Beyond T2 with three-electron density matrices: HNF⁺, (6e, 6o)

The model geometry is Cs, with these bond lengths in Å: N–F 1.22; N–H 1.07. Angle: H–N–F 106°. H is the Coulomb Hamiltonian of 6 electrons in the 6 natural orbitals of a ¹A′ CASSCF/cc-pVDZ solution, with 5 inner orbitals (5 a′) kept full. This finite model is defined by its integrals in double precision, and its lower bounds say nothing about the continuum.

Orbitals (Cs labels; main atomic weights):
1 (a′): σ(N–H); N 2p 59%, H 1s 28%
2 (a′): σ(N–F); F 2p 61%, N 2p 34%
3 (a″): π(N–F); F 2p 78%, N 2p 21%
4 (a″): π*(N–F); N 2p 72%, F 2p 19%
5 (a′): σ*(N–F); N 2p 44%, F 2p 27%
6 (a′): σ*(N–H); H 1s 59%, N 2p 24%, non-valence 10%

The determinant Φ with occupations |222000⟩ lies at −153.9330 hartree. E is H's lowest singlet eigenvalue, in millihartree (mEh) from there, and −E will be called the correlation energy. How much of the gap that the two-electron conditions leave do the four three-electron conditions close, and which of them matter?

Energy bounds are rounded outwards (lower ones down, upper ones up). The gaps and percentages that follow come from the printed numbers, except the last sentence's shares, which are rounded to add up to 100%.

⟨H⟩ is linear in the one- and two-electron density matrices (the moments), so its minimum under conditions that every state obeys is a lower bound, here certified in interval arithmetic. The minimizing moments are called the optimum. With annihilators a, occupations n = a†a and their total N, ⟨B†B⟩ ≥ 0 for any linear combination B of monomials aa (D), a†a† (Q) or a†a (G). For aaa (T1) or a†aa (T2), the three-electron terms cancel in ⟨B†B + BB†⟩ ≥ 0. The moments are spin-invariant, and obey the sum rules ⟨X(N − 6)⟩ = ⟨XS_z⟩ = 0 for X = 1 or a†a.

Full CI (95 ¹A′ functions) gives a state Ψ with the leading weights |222000⟩ 0.944, |220200⟩ 0.017, |211110⟩ 0.016, |022002⟩ 0.0079, |202020⟩ 0.0068, |112002⟩ 0.0010. Ψ proves E ≤ −122.6619 and is numerically exact, so a lower bound's gap to that is its own slack. With two-electron moments alone:
conditions | E ≥ | gap | gap over −E | seconds
DQG | −129.43 | 6.7681 | 5.5% | 0.09
DQG+T1 | −125.22 | 2.5581 | 2.1% | 0.2
DQG+T1+T2 | −123.246 | 0.5841 | 0.48% | 0.6

T1 and T2 each ask only that a sum of two squares be positive. With three-electron moments as further unknowns, each square can be held positive alone: ⟨B†B⟩ ≥ 0 for B of type aaa (D3) and a†a†a† (Q3), which add up to T1, and a†aa (E3) and a†a†a (F3), which add up to T2. The sum rules, now also with X = a†a†aa, tie the 20 electron triples to the 15 pairs. The unknowns grow from 204 to 1,579, and the new conditions are matrices of these sizes, by spatial symmetry.
operators | a′ | a″
D3, Q3, spin 1/2 | 36 | 34
D3, Q3, spin 3/2 | 8 | 12
E3, F3, spin 1/2 | 112 | 104
E3, F3, spin 3/2 | 44 | 46

Each line below adds some of them to DQG+T1+T2. An eigenvalue is the least value of a condition's mean square over B with coefficients of norm 1, and the last column has those below −10⁻⁵ of the conditions left out, at the optimum found. That optimum is uncertified. Its three-electron moments do not enter ⟨H⟩ and need not be unique, so one violated inequality can sometimes be mended at no cost, even where the whole condition cannot.
added | E ≥ | gap over −E | share of the DQG+T1+T2 gap closed | seconds | eigenvalues
D3 and Q3 | −123.246 | 0.48% | 0% | 4.9 | E3 −0.0030, F3 −0.0031
E3 | −122.6907 | 0.023% | 95% | 6.3 | Q3 −0.00024, F3 −0.00037
F3 | −122.6872 | 0.021% | 96% | 6.2 | D3 −0.00021, E3 −0.00030
E3 and F3 | −122.6698 | 0.0064% | 99% | 7.1 | –
all four | −122.6694 | 0.0061% | 99% | 8.6 | –

With D3 and Q3, the optimum violates F3, for example on orbitals 1 [σ(N–H)], 3 [π(N–F)] and 4 [π*(N–F)]. Take B₁ = a†₁↑a†₄↑a₄↓ and B₂ = a†₁↑a†₃↑a₃↓.
rounded mean of | Ψ | optimum
B₁†B₁ = (1−n₁↑)(1−n₄↑)n₄↓ = n₄↓ − n₁↑n₄↓ − n₄↑n₄↓ + n₁↑n₄↑n₄↓ | 0.000431 | 0.000305
B₂†B₂ = (1−n₁↑)(1−n₃↑)n₃↓ | 0.000150 | 0.000012
B₁†B₂ = (1−n₁↑)a†₃↑a†₄↓a₄↑a₃↓ | −0.000215 | −0.000128
In the last column the cross term's size exceeds the Cauchy–Schwarz limit √(0.000305×0.000012) = 0.000060. For B = B₁ + 2B₂, ⟨B†B⟩ = 0.000305 + 4×0.000012 − 4×0.000128 = −0.000159, against 0.000171 in Ψ. T2 lets this pass, because the optimum's ⟨BB†⟩ is about 0.012, which makes up for it. Imposing this 2×2 block alone gains next to nothing.

The optima can be compared with Ψ. In this selection, n with no arrow counts both spins, and S is an orbital's spin.
rounded mean of | Ψ | all four | DQG+T1+T2 | DQG
n₁ | 1.977 | 1.977 | 1.977 | 1.973
n₂ | 1.964 | 1.964 | 1.963 | 1.961
n₃ | 1.944 | 1.944 | 1.944 | 1.938
n₄ | 0.056 | 0.056 | 0.057 | 0.064
n₅ | 0.036 | 0.036 | 0.037 | 0.039
n₆ | 0.022 | 0.022 | 0.022 | 0.026
a†₄↑a†₄↓a₃↓a₃↑ | −0.131 | −0.131 | −0.131 | −0.137
a†₆↑a†₆↓a₁↓a₁↑ | −0.091 | −0.091 | −0.091 | −0.094
a†₅↑a†₅↓a₂↓a₂↑ | −0.084 | −0.084 | −0.086 | −0.089
S₂·S₅ | −0.013 | −0.013 | −0.012 | −0.013
S₃·S₄ | −0.012 | −0.012 | −0.012 | −0.011

So −122.6694 ≤ E ≤ −122.6619. The three-electron conditions divide the gap by about 0.5841/0.0075 = 78, for 14 times the run time. What is left is the sum of the certificate's squares in Ψ. In the one found, before rounding, E3 holds 49%, F3 holds 47%, Q3 holds 3% and the others 1%.